A correlation in the repulsive lattice gas on the diamond lattice

The infinite diamond lattice has sites A and B in each cell (x,y,z). The bonds are A–B, A–B(−1,0,0), A–B(0,−1,0), A–B(0,0,−1) and their translates, where a bare letter means cell 0. Each site holds n = 0 or 1 particles. The Boltzmann weight has a factor (1/2)^(nᵢnⱼ) for each bond. Bound ⟨nᵢnⱼ⟩ on sites A and B(0,0,−1), averaged over the lattice's symmetries, in any periodic Gibbs state.

Bounds are rounded outwards (lower ones down, upper ones up), and the gaps between them come from the printed numbers.

Averaging over lattice symmetries keeps a state Gibbs. In a Gibbs state any finite set of free sites has Boltzmann probabilities given its boundary (the Dobrushin–Lanford–Ruelle equations), but the boundary's distribution is unknown. So any quantity's average lies between its least and greatest conditional mean, and terms that average to zero by symmetry may be added to it first. The tables give these conditional means, with one boundary state for each distinct row of means, and in each ⟨X⟩ is the wanted average.

Let site 0 = A be free, with the boundary 1 = B, 2 = B(−1,0,0), 3 = B(0,−1,0), 4 = B(0,0,−1). Take X = (n₀n₁ + n₀n₂ + n₀n₃ + n₀n₄)/4, Y = n₀ and V = (n₁ + n₂ + n₃ + n₄)/4. By symmetry ⟨Y⟩ = ⟨V⟩.
boundary | odds 0:1 | X | Y | V | X + (2/49)(Y − V) | X + (1/22)(Y − V)
0000 | 1:1 | 0 | 1/2 | 0 | 1/49 | 0.023
0001 | 2:1 | 1/12 | 1/3 | 1/4 | 0.087 | 23/264
0011 | 4:1 | 1/10 | 1/5 | 1/2 | 0.088 | 0.086
0111 | 8:1 | 1/12 | 1/9 | 3/4 | 0.057 | 0.054
1111 | 16:1 | 1/17 | 1/17 | 1 | 1/49 | 0.016
X + (2/49)(Y − V) is least at 0000 and 1111, so ⟨X⟩ ≥ 1/49. X + (1/22)(Y − V) is greatest at 0001, so ⟨X⟩ ≤ 23/264.

Let sites 0 = B(−1,0,0) and 1 = A be free, with the boundary 2 = A(−1,0,0), 3 = A(−1,1,0), 4 = A(−1,0,1), 5 = B, 6 = B(0,−1,0), 7 = B(0,0,−1). Take X = n₀n₁, Y = (n₀n₂ + n₀n₃ + n₀n₄ + n₁n₅ + n₁n₆ + n₁n₇)/6, V = (n₀ + n₁)/2 and W = (n₂ + n₃ + n₄ + n₅ + n₆ + n₇)/6. By symmetry ⟨X⟩ = ⟨Y⟩ and ⟨V⟩ = ⟨W⟩.
boundary | odds 00:01:10:11 | X | Y | V | W | X + (2/7)(X − Y) − (4/17)(V − W) | X − (3/8)(X − Y) − (1/30)(V − W)
000000 | 2:2:2:1 | 1/7 | 0 | 3/7 | 0 | 0.083 | 3/40
000001 | 4:2:4:1 | 1/11 | 1/22 | 4/11 | 1/6 | 0.058 | 0.067
000011 | 8:2:8:1 | 1/19 | 1/19 | 6/19 | 1/3 | 55/969 | 0.053
000111 | 16:2:16:1 | 1/35 | 3/70 | 2/7 | 1/2 | 0.075 | 0.041
001001 | 8:4:4:1 | 1/17 | 5/51 | 5/17 | 1/3 | 0.057 | 0.0748
001011 | 16:4:8:1 | 1/29 | 19/174 | 7/29 | 1/2 | 0.074 | 0.071
001111 | 32:4:16:1 | 1/53 | 16/159 | 11/53 | 2/3 | 0.104 | 0.065
011011 | 32:8:8:1 | 1/49 | 6/49 | 9/49 | 2/3 | 0.105 | 0.0748
011111 | 64:8:16:1 | 1/89 | 61/534 | 13/89 | 5/6 | 0.144 | 0.073
111111 | 128:16:16:1 | 1/161 | 17/161 | 17/161 | 1 | 0.188 | 0.073
X + (2/7)(X − Y) − (4/17)(V − W) is least at 000011, so ⟨X⟩ ≥ 55/969. X − (3/8)(X − Y) − (1/30)(V − W) is greatest at 000000, so ⟨X⟩ ≤ 3/40.

Using every such identity gives a linear program for the boundary states' probabilities. Each row below adds one set of free sites, which replaces any that it contains. Gaps are relative to |⟨nᵢnⱼ⟩|, which is 0.0677 at the last row's midpoint.
region added | unknowns | ⟨nᵢnⱼ⟩ ≥ | ⟨nᵢnⱼ⟩ ≤ | gap | time
each single site | 5 | 0.020 | 0.087 | 99% | 0.01 s
B(−1,0,0), A | 13 | 0.059 | 0.075 | 24% | 0.01 s
B(0,−1,0), A(1,−1,0), A | 84 | 0.0642 | 0.0700 | 8.6% | 0.05 s
B(0,0,−1), A(1,0,−1), A(0,1,−1), A | 208 | 0.0642 | 0.0692 | 7.4% | 0.2 s
B(0,0,−1), A(1,0,−1), B(0,−1,0), A(1,−1,0), A | 1,296 | 0.0666 | 0.0687 | 3.1% | 10 s
B(1,−1,−1), B(0,0,−1), A(1,0,−1), B(0,−1,0), A(1,−1,0), A | 638 | 0.0666 | 0.0687 | 3.1% | 2 s

In row 4, the range is [0.0174, 0.0990] from one region and its own symmetries alone, [0.0611, 0.0703] with identities between single sites and [0.0642, 0.0693] with those between pairs. With the weight (1/2)^(nᵢnⱼ) changed to w^(nᵢnⱼ), row 4 gives [0.0139, 0.0215] at w = 1/5, [0.0318, 0.0396] at w = 1/3, [0.1086, 0.1106] at w = 2/3 and [0.1551, 0.1557] at w = 4/5.